The transverse-field Ising model on an 8-site fragment of the face-centred cubic lattice, at Γ = 3

With Pauli matrices on 8 sites, H = C − Γ Σ Xᵢ and C = Σ J ZᵢZⱼ over 14 bonds:
J = 2 on 1–3, 3–5
J = 1 on 1–2, 1–4, 2–4, 3–7, 4–6, 5–6, 5–8, 6–8
J = −1 on 3–4, 3–6, 4–7, 6–7
Bound the lowest energy E₀.

Bounds are rounded outwards (lower ones down, upper ones up), and the values g(b) are rounded down before they are summed. Errors come from the printed bounds.

C is least, −8, in 16 configurations, such as {1,5} down, which frustrates 2–4, 3–7, 4–6, 6–8. So −8 − 8×3 = −32 ≤ E₀ ≤ −24, the energy with every X = 1. Give each site half of its bonds' energy, of size at most ½Σ|J|. Xᵢ anticommutes with that, so E₀ ≥ −2×√(3² + 1²) − √(3² + 1.5²) − 2×√(3² + 2²) − 2×√(3² + 2.5²) − √(3² + 3.5²) ≥ −29.310. That ignores frustration. Sharing out only 0.8C, and bounding the rest by C's minimum, E₀ ≥ −0.2×8 − 2×√(3² + 0.8²) − √(3² + 1.2²) − 2×√(3² + 1.6²) − 2×√(3² + 2²) − √(3² + 2.8²) ≥ −29.156.

No off-diagonal element is positive, so E₀ ≥ min Hψ/ψ over configurations, for any ψ > 0 (Barta). Take ψ = r^(C/2) with r = 0.86. If flipping site i raises C by 2bᵢ, then Hψ/ψ = Σ g(bᵢ) with g(b) = −b/2 − 3×0.86ᵇ, which is at least −4.544 at b = 7, −3.912 at 5, −3.642 at 4, −3.409 at 3, −3.219 at 2, −3.08 at 1, −3 at 0, −2.989 at −1, −3.057 at −2, −3.217 at −3, −3.485 at −4, −3.878 at −5, −5.123 at −7. The worst configuration at each value of C:
C | configurations | down spins of the worst | Hψ/ψ
−8 | 16 | {1,5} | g(5) + 2g(4) + 3g(1) + 2g(0) ≥ −26.436
−6 | 18 | {1,5,7} | g(7) + 2g(4) + 2g(0) + 3g(−1) ≥ −26.795
−4 | 36 | {2,3,4} | g(5) + g(4) + 2g(1) + 2g(0) + g(−1) + g(−2) ≥ −25.76
−2 | 48 | {3,4,7} | g(5) + g(3) + g(2) + 2g(0) + g(−1) + g(−2) + g(−3) ≥ −25.803
0 | 28 | {1,4,5,6} | 4g(2) + g(1) + 3g(−3) ≥ −25.607
2 | 44 | {1,7} | g(4) + g(3) + g(0) + 2g(−1) + g(−2) + g(−3) + g(−4) ≥ −25.788
4 | 28 | {1,2,4,5,6} | 2g(2) + g(1) + g(0) + g(−2) + 2g(−3) + g(−5) ≥ −25.887
6 | 16 | {4} | 2g(1) + g(0) + g(−1) + 2g(−2) + g(−4) + g(−5) ≥ −25.626
8 | 20 | {1,3,5,7} | 4g(0) + 3g(−3) + g(−7) ≥ −26.774
10 | 2 | {7} | 2g(−1) + 2g(−2) + 2g(−3) + 2g(−4) ≥ −25.496
So Barta's bound is E₀ ≥ −26.795.

The eigenvector certifies −25.56673 ≤ E₀ ≤ −25.56672. It has mean X ≈ 0.94, and weight ≈ 0.20 on the 16 minima of C. Optimized Barta and Rayleigh bounds, with sizes counted after symmetry, and errors from that upper end relative to the 1.56672 that it gains below −24:
  log ψ ∝ C (1 parameter): −26.790 (78%) and −25.541 (1.6%)
  a weight per bond (8 parameters): −26.171 (39%) and −25.551 (1.0%)
  + ZᵢZⱼ at distance 2 (14 parameters): −25.741 (11%) and −25.56603 (0.044%)
  + all ZᵢZⱼ (16 parameters): −25.702 (8.6%) and −25.56620 (0.033%)
  + any function of each bᵢ (25 parameters): −25.593 (1.7%) and −25.56669 (<0.01%)
Minimizing ⟨H⟩ subject only to ⟨O†O⟩ ≥ 0 needs no enumeration. It gives −25.644 (4.9%; 53 moments) with O spanned by 1 and single Paulis, −25.644 (4.9%; 119 moments) with bond ZZ too and −25.56715 (0.027%; 695 moments, 0.5 s) with all bond strings.

The two simple lower bounds at other fields, each retuned, with wC shared out among the sites and the rest bounded by C's minimum:
Γ | w | anticommutation ≥ | r | Barta ≥ | E₀ ≤
0.25 | 0.05 | −9.78 | 0.58 | −9.01 | −8.61
1 | 0.25 | −15.06 | 0.729 | −12.96 | −11.89
10 | 1 | −81.82 | 0.9515 | −80.99 | −80.49